Electrons at fillings 1/9, 1/3 and 1/2 of the n = 2 Landau level, above a metal gate

Spin-polarized electrons on the infinite plane are confined to the n = 2 Landau level, with ν particles per flux quantum. Lengths are in magnetic lengths ℓ, and energies in e²/ℓ. A metal plane at distance 1 gives each charge an opposite image. The pair potential is v(r) = 1/r − 1/√(r² + 4), with transform v̂(k) = 2π(1 − exp(−2k))/k. The level's form factor is F = 1 − x + (1/8)x², with x = k². We bound ε, the least interaction energy per particle less the uniform mean field, in this projected model.

Bounds are rounded outwards: lower ones and their terms down, and upper ones (the trial states' energies) up. Gaps and percentages come from the printed numbers.

The guiding centres Rⱼ have a structure factor s = ⟨|Σⱼ exp(ik·Rⱼ)|²⟩/N ≥ 0, averaged over angles and without the mean density's peak. Write x = k² and [f] = ∫s f exp(−x/2) dx. A particle has on average aₘ = 2ν − 2(−1)ᵐ + [Lₘ] ≥ 0 partners of relative angular momentum m, with Laguerre's Lₘ(x). The statistics make aₘ = 0 for even m. With U = (1 − x + (1/8)x²)² v̂/(4π), ε = ε₀ + [U]/2, where ε₀ = −½∫U exp(−x/2) dx = −0.249121, rounded down. Since s ≥ 0, any W ≤ U has [W] ≤ [U]. A certificate is a W whose moment the constraints bound from below. Interval arithmetic proves each inequality for all x > 0.

Those are the pair constraints. For three-fermion operators O, ⟨O†O + OO†⟩ ≥ 0 gives matrix conditions on the same unknowns. T2 is for a pair with odd m and a hole with angular momentum j about it, up to some m + j. Its diagonal is aₘ/4 + [ψ] ≥ 1, where ψ = 2(i!/(i + l)!) xˡ Lᵢ⁽ˡ⁾(x)² exp(−x/2), i = min(m, j) and l = |m − j|. T1 is for three particles, up to some total angular momentum, and starts with 3a₁ + a₃ ≥ 16 − 16/(3ν).

ν = 1/9.
W = 0.101L₀ + 0.013L₁ + 0.054L₂ + 0.027L₃ + 0.07L₄ + 0.016L₅ = 0.281 − 0.562x + 0.715x²/2 − 0.467x³/6 + 0.15x⁴/24 − 0.016x⁵/120 ≤ U

x | 0.5 | 1.1 | 2 | 4.9 | 7 | 12.9
U | 0.1510 | 0.0011 | 0.0832 | 0.1803 | 0.0029 | 11.02
W | 0.0800 | 0.0007 | 0.0601 | 0.1801 | −0.0670 | 10.88

So [W] = 0.338 − 0.562ν + 0.013a₁ + 0.027a₃ + 0.016a₅, and ε ≥ −0.249121 + 0.137777 = −0.111344.

ν = 1/3. Use T2 for m = 1 and j = 1, with ψ = 2(1 − x)² exp(−x/2). The optimum with pair constraints alone violates it, with a₁/4 + [ψ] = 0.912.
W = 0.0534L₀ + 0.0141L₁ + 0.0324L₂ + 0.0543L₄ + 0.0075L₅ + 0.0564ψ = 0.1617 − 0.3336x + 0.4332x²/2 − 0.2922x³/6 + 0.0918x⁴/24 − 0.0075x⁵/120 + 0.0564ψ ≤ U

x | 0.5 | 1.3 | 2 | 4 | 5.8 | 10 | 14.3
U | 0.1510 | 0.0031 | 0.0832 | 0.2454 | 0.0729 | 1.933 | 19.87
W | 0.0652 | 0.0031 | 0.0720 | 0.2287 | 0.0726 | 1.847 | 19.86

So [W] = 0.2934 − 0.3234ν + 0.0075a₅ + 0.0564(a₁/4 + [ψ] − 1), and ε ≥ −0.24913 + 0.09280 = −0.15633.

ν = 1/2. Use T2 for m = 1 and j = 1, with ψ = 2(1 − x)² exp(−x/2). The optimum with pair constraints alone violates it, with a₁/4 + [ψ] = 0.822.
W = 0.0527L₀ + 0.013575L₁ + 0.032L₂ + 0.0537L₄ + 0.0067L₅ + 0.0543ψ = 0.158675 − 0.325875x + 0.4212x²/2 − 0.2818x³/6 + 0.0872x⁴/24 − 0.0067x⁵/120 + 0.0543ψ ≤ U

x | 0.5 | 1.3 | 2 | 4 | 5.9 | 10 | 15.7
U | 0.1510 | 0.0031 | 0.0832 | 0.2454 | 0.0615 | 1.933 | 32.74
W | 0.0639 | 0.0030 | 0.0699 | 0.2241 | 0.0610 | 1.803 | 32.70

So [W] = 0.29055 − 0.31735ν + 0.0067a₅ + 0.0543(a₁/4 + [ψ] − 1), and ε ≥ −0.24913 + 0.06593 = −0.18320.

Upper bounds come from Hartree–Fock states. Uniform occupation gives νε₀, and each density wave adds its direct energy less its exchange. Each crystal starts as named and is iterated towards self-consistency, which changes its pattern where marked.

State | ν = 1/9 | ν = 1/3 | ν = 1/2
uniform occupation | −0.02768 | −0.0830 | −0.1245
stripes | −0.06835 (period 6.3) | −0.1303 (period 6.1) | −0.1630 (period 6.2)
triangular Wigner crystal | −0.08257 | −0.1124 | −0.1450
triangular crystal of 2-particle bubbles | −0.07482 (relaxed to a honeycomb) | −0.1352 | −0.1533
triangular crystal of 3-particle bubbles | – | −0.1309 | −0.1608
triangular crystal of 4-particle bubbles | – | −0.1136 | −0.1594

Optimized lower bounds follow, first from the pair constraints up to a given m, and last with one group of them left out.

Constraints | ν = 1/9 | ν = 1/3 | ν = 1/2 | Time
s ≥ 0 alone | −0.24913 | −0.2492 | −0.2492 | –
m ≤ 1 | −0.24913 | −0.2492 | −0.2492 | 0.1 s
m ≤ 3 | −0.24913 | −0.2492 | −0.2492 | 0.1 s
m ≤ 5 | −0.10990 | −0.1600 | −0.1878 | 0.05 s
m ≤ 7 | −0.09276 | −0.1574 | −0.1872 | 0.09 s
m ≤ 11 | −0.08595 | −0.1568 | −0.1870 | 0.1 s
m ≤ 15 | −0.08534 | −0.1567 | −0.1869 | 0.2 s
m ≤ 19 | −0.08534 | −0.1567 | −0.1869 | 0.2 s
pairs and T1 to 15 | −0.08534 | −0.1567 | −0.1768 | 0.2 s
pairs and T2 to 4 | −0.08534 | −0.1544 | −0.1825 | 0.2 s
pairs and T2 to 10 | −0.08534 | −0.1518 | −0.1774 | 0.4 s
pairs and T1 to 15 and T2 to 16 | −0.08531 | −0.1498 | −0.1743 | 1.4 s
m ≤ 19 without the statistics' zeros | −0.08534 | −0.1574 | −0.1876 | –
m ≤ 19 without aₘ ≥ 0 | −0.13899 | −0.1666 | −0.1872 | –

With gaps relative to the best trial state's gain over uniform occupation:
At ν = 1/9, −0.08531 ≤ ε ≤ −0.08257 (5.0%); T1 and T2 close 1.1% of the gap that pairs leave.
At ν = 1/3, −0.1498 ≤ ε ≤ −0.1352 (28%); T1 and T2 close 32% of the gap that pairs leave.
At ν = 1/2, −0.1743 ≤ ε ≤ −0.1630 (29%); T1 and T2 close 53% of the gap that pairs leave.

The first amplitudes at the relaxations' optima are uncertified, and 0 means under 0.0005.

m | 1 | 3 | 5 | 7
pseudopotential Vₘ | 0.0963 | 0.0861 | 0.0584 | 0.0265
ν = 1/9: aₘ with pair constraints | 0 | 0 | 0 | 0
with T1 and T2 | 0 | 0 | 0 | 0
in the best trial state | 0 | 0.0007 | 0.01 | 0.06
ν = 1/3: aₘ with pair constraints | 1.22 | 0 | 0 | 1.84
with T1 and T2 | 1.20 | 0.22 | 0.09 | 2.74
in the best trial state | 1.04 | 0.37 | 1.08 | 1.63
ν = 1/2: aₘ with pair constraints | 2.11 | 0.88 | 0 | 5.42
with T1 and T2 | 1.86 | 1.29 | 0.96 | 2.93
in the best trial state | 1.96 | 1.29 | 1.61 | 1.96